Laser alignment of 2-fluoropyrimidine at 5 GW/cm²

Treat 2-fluoropyrimidine (SMILES Fc1ncccn1) as a rigid rotor with polarizabilities 10.63, 9.66 and 5.25 Å³ along its principal axes of inertia a, b and c (B3LYP/def2-SVPD), in a linearly polarized, nonresonant laser. With no angular momentum about the polarization, a state is a function of the polarization's direction n = (x, y, z) in that frame. In GHz, with L = −i n×∇ on the unit sphere, rounded rotational constants, a coupling of 0.3163 per Å³·GW/cm² and an isotropic shift dropped,

H = 6.1 L_x² + 2.82 L_y² + 1.93 L_z² − 8.51x² − 6.97y².

Ignoring nuclear spin, bound the ground level E, the distance δ to the lowest level that is odd under n → −n, and the alignment ⟨x²⟩. All claims are about this model, not about experiment.

Bounds, including derived ones, are rounded outwards (lower ones down, upper ones up). Percentages come from the printed numbers.

Write X = x², Y = y² and Z = z², so that X + Y + Z = 1. Since ‖(iL_x − w·yz)ψ‖² ≥ 0, L_x² ≥ w(Z − Y) − w²YZ for any real w, and cyclically for the other axes. The choices w = (−0.387, 0.84, −0.453) give

6.1 L_x² ≥ −2.3607(Z − Y) − 0.9135909YZ,
2.82 L_y² ≥ 2.3688(X − Z) − 1.989792ZX,
1.93 L_z² ≥ −0.87429(Y − X) − 0.39605337XY,

so H ≥ U ≈ −5.2669X − 5.4836Y − 4.7295Z − 0.9136YZ − 1.9898ZX − 0.3961XY. A quadratic on a triangle is lowest at a corner, or at a stationary point of an edge or of the inside. The corners give −5.2669, −5.4836 and −4.7295, and the stationary points −5.4906 at (0, 0.913, 0.087), −5.5319 at (0.635, 0, 0.365), −5.5039 at (0.226, 0.774, 0) and −5.5434 at (0.443, 0.305, 0.252). Hence E ≥ −5.544, where the potential alone gives −8.51.

The table shows what each square is worth, with the other w's optimized again. If the w's add to zero, U is the local energy of the exponential of a quadratic form, as in Barta's method. Slack is the distance to the best upper bound below, −5.40218935, relative to the zero-point energy 3.11.

choice | bound | slack
all three free | −5.544 | 4.6%
sum zero: (−0.387, 0.84, −0.453) | −5.544 | 4.6%
without 6.1 L_x² | −6.102 | 23%
without 2.82 L_y² | −6.112 | 23%
without 1.93 L_z² | −5.785 | 12%

Here the third free parameter gains almost nothing over Barta's form.

From above, a constant has energy −15.48/3, so E ≤ −5.160, too high by 7.8% of the zero-point energy. To converge, keep the spherical harmonics of one parity up to degree J (Ritz's upper bound), and among the rest replace the potential by −8.51. That lowers H and leaves only degree J + 2 coupled, while higher degrees lie above 1.93(J + 4)(J + 5) − 8.51.

J (even, odd) | E | odd level | δ | time
0, 1 | [−5.46, −5.16] | [−1.86, −1.74] | [3.30, 3.72] | 9 ms
2, 3 | [−5.40224, −5.40148] | [−1.84331, −1.84318] | [3.55817, 3.55906] | 10 ms
4, 5 | [−5.40218972, −5.40218935] | [−1.843302897, −1.843302861] | [3.55888, 3.55889] | 10 ms

This passes the three squares at J = 0. Without the laser δ would be 4.75, so it is now 0.75 of that. E is concave in the coefficient 8.51 of −x², with slope −⟨x²⟩. It is at least −5.36675 at 8.42 and −5.43775 at 8.6, and at most −5.40218 midway. So (−5.36675 + 5.40218)/0.09 ≤ ⟨x²⟩ ≤ (−5.40218 + 5.43775)/0.09, and the a axis of 2-fluoropyrimidine has 0.3936 ≤ ⟨x²⟩ ≤ 0.3953. The last Ritz state has means (0.394, 0.327, 0.279) for (X, Y, Z), uncertified.

Gaps and ratios use the printed bounds unless stated. Intermediate decimals and uncertified values are each rounded from full precision.